Casimir inequalities for the spin-(½, 5/2, ½) Heisenberg ladder with decorated rungs

Each cell n ∈ ℤ has spins aₙ, bₙ and cₙ of lengths ½, 5/2 and ½ (ħ = 1), and

H = Σₙ [4 (aₙ·aₙ₊₁ + cₙ·cₙ₊₁) + aₙ·bₙ + bₙ·cₙ].

Bound the ground-state energy per cell, e, in exact rationals by adding angular momenta.

Bounds and percentage ranges are rounded outwards (lower ends down, upper ends up), but a fraction's decimal after ≈ is rounded to the nearest. The gap and percentages come from the printed bounds.

Averaged over n, let x = ⟨aₙ·aₙ₊₁ + cₙ·cₙ₊₁⟩/2 and y = ⟨aₙ·bₙ + bₙ·cₙ⟩/2, so that e = 8x + 2y. A block here is two groups of spins, with one coupling inside each and one between them. The pairs in a group of total length A add up to [A(A + 1) − Σs(s + 1)]/2, and groups of lengths A ≥ B have a scalar product in [−B(A + 1), AB]. A block's lowest level, averaged over its images under the lattice's symmetries, is a linear inequality on the means, and a linear program combines these.

Single bonds give x ≥ −3/4 and y ≥ −7/4, so e ≥ −6 − 7/2 = −19/2 = −9.5.

Blocks of three spins:
- a₂·(a₁ + a₃) ≥ −½×(1 + 1), so x ≥ −1/2 (the last optimum had −3/4).
- a₁·(b₁ + a₂) ≥ −½×(3 + 1), so x + y ≥ −2 (was −5/2).
Then e = 6x + 2(x + y) ≥ −3 − 4 = −7. An optimal point is x = −1/2, y = −3/2.

Blocks of four spins:
- a₂·(a₁ + b₂ + a₃) ≥ −½×(7/2 + 1), so 2x + y ≥ −9/4 (was −5/2).
Then e = 4x + 2(2x + y) ≥ −2 − 9/2 = −13/2 = −6.5. An optimal point is x = −1/2, y = −5/4. Such blocks of five or six gain nothing in x and y alone.

All two-group blocks of up to six among seven consecutive spins (ordered a₁, b₁, c₁, a₂, …), with 10 unknowns, stay at −13/2.

From above, take products of blocks in which two groups at full length are coupled to their least total spin. The projection theorem gives the moments, and a bond between blocks has their product. Periods of 1, 2 and 3 cells were searched.
- Single spins, repeated every two cells: point a₁, c₁, b₂ up and b₁, a₂, c₂ down. Then x = −1/4 and y = −5/4, so e ≤ −9/2 = −4.5.
- Pairs: nothing lower was found.
- Up to five spins, repeated every two cells: couple b₁ + a₂ (spin 3) with a₁ to total spin 5/2, pointing up, so that ⟨a₁·b₁⟩ = −5/3, ⟨a₁·a₂⟩ = −1/3, ⟨bᶻ₁⟩ = 50/21, ⟨aᶻ₂⟩ = 10/21 and ⟨aᶻ₁⟩ = −5/14; couple c₁ + b₂ (spin 3) with c₂ to total spin 5/2, pointing down, so that ⟨c₁·c₂⟩ = −1/3, ⟨b₂·c₂⟩ = −5/3, ⟨cᶻ₁⟩ = −10/21, ⟨bᶻ₂⟩ = −50/21 and ⟨cᶻ₂⟩ = 5/14. Then x = (−2×1/3 − 2×25/147)/4 = −37/147 and y = (−2×5/3 − 2×500/441)/4 = −1235/882, so e ≤ −2123/441 ≈ −4.8141.

Numerically, locally translation-invariant density matrices on 8 spins certify e ≥ −5.913 (0.5 s for the best cluster tried), and a matrix-product state of bond dimension 32 certifies e ≤ −5.688 (2 s). The gap between the rational bounds −13/2 and −2123/441 is 1.69, about 30% of |e| ≈ 5.688. By the numerical bounds, the rational lower bound's own error is 34 to 49% of that gap.

The matrix-product state has x = −0.3646 and y = −1.3857 (uncertified). Its excess over −13/2, which includes its own error, is the sum of each inequality's slack times its multiplier:

inequality | slack | multiplier | product
x ≥ −1/2 | 0.1354 | 4 | 0.5416
2x + y ≥ −9/4 | 0.1351 | 2 | 0.2702

These products, from the rounded means, add up to 0.8118.

With coupling J on the y bonds, e = 8x + 2Jy. The inequalities above give:

J | optimal x, y | e ≥
0 to 2 | −1/2, −5/4 | −4 − (5/2)J
2 to 16 | −1/4, −7/4 | −2 − (7/2)J